Smearing bounds for an electron gas

Point charges Z fill space on a rigid background of charge density −3/(4πr_s³), with Coulomb forces, in Hartree units. We bound the ground-state energy per particle, ε, at r_s = 0.4, 8, 20 and 150.

Species | Fixed share | Z | Principal masses | Statistics
A | 1 | 1 | 1, 1, 2 | Fermi, one flavour

Bounds are rounded outwards (lower ones down, upper ones up). Gaps come from the printed numbers.

Following Lieb and Narnhofer, smear each charge over a radius R, with a share Q(y) of it within yR. By Newton's theorem that lowers the repulsion, and with the self-energies Z²α/R added the electrostatic energy is positive. Here α = (1 + ∫₀¹Q²/y² dy)/2. The background costs ZβR²/(2r_s³) more, with β = ∫₀¹y² dQ. The best R = r_s∛(Zα/β) bounds the potential energy by −cZ^(5/3)/r_s, where c = (3/2)∛(α²β).

(a) The density ∝ (1 + 4y)(1 − y)/y has Q = y² + 2y³ − 2y⁴, so Q²/y² = y² + 4y³ − 8y⁵ + 4y⁶. Then 2α = 1 + 1/3 + 1 − 4/3 + 4/7 = 11/7, and β = 1/2 + 6/5 − 4/3 = 11/30. So ∛(α/β) = 1.289 and c ≤ 0.9142.

(b) The density ∝ y(1 + 2y²)(1 − y³) has Q = (63/55)y⁴ + (84/55)y⁶ − (36/55)y⁷ − (56/55)y⁹, so Q²/y² = (3969/3025)y⁶ + (10584/3025)y⁸ − (4536/3025)y⁹ + (7056/3025)y¹⁰ − (13104/3025)y¹¹ + (1296/3025)y¹² − (9408/3025)y¹³ + (4032/3025)y¹⁴ + (3136/3025)y¹⁶. Then 2α = 1 + 567/3025 + 1176/3025 − 2268/15125 + 7056/33275 − 1092/3025 + 1296/39325 − 672/3025 + 1344/15125 + 3136/51425 = 45518256/36768875, and β = 42/55 + 63/55 − 28/55 − 504/605 = 343/605. So ∛(α/β) = 1.030 and c ≤ 0.9017.

(c) The density ∝ (1 + 3y)(1 − y²) has Q = (20/23)y³ + (45/23)y⁴ − (12/23)y⁵ − (30/23)y⁶, so Q²/y² = (400/529)y⁴ + (1800/529)y⁵ + (1545/529)y⁶ − (2280/529)y⁷ − (2556/529)y⁸ + (720/529)y⁹ + (900/529)y¹⁰. Then 2α = 1 + 80/529 + 300/529 + 1545/3703 − 285/529 − 284/529 + 72/529 + 900/5819 = 55019/40733, and β = 12/23 + 30/23 − 60/161 − 45/46 = 153/322. So ∛(α/β) = 1.124 and c ≤ 0.9011.

The uniform ball has α = β = 3/5 and c = 9/10, the best of these. Ideal Fermi seas, with the masses' geometric mean, bound the kinetic energy by 1.39215/r_s². From above, fermions take the best of a Fermi sea and a polarized determinant of Gaussians on a bcc lattice.

r_s | 0.4 | 8 | 20 | 150
ε ≥, (a) | 6.415 | −0.0926 | −0.04223 | −0.006033
ε ≥, (b) | 6.446 | −0.0910 | −0.04161 | −0.005950
ε ≥, (c) | 6.448 | −0.0909 | −0.04158 | −0.005946
ε ≥, uniform balls | 6.450 | −0.0908 | −0.04152 | −0.005939
ε ≤ | 7.273 (sea) | −0.0519 (crystal) | −0.02951 (crystal) | −0.005227 (crystal)
best gap/(0.9/r_s) | 37% | 35% | 27% | 12%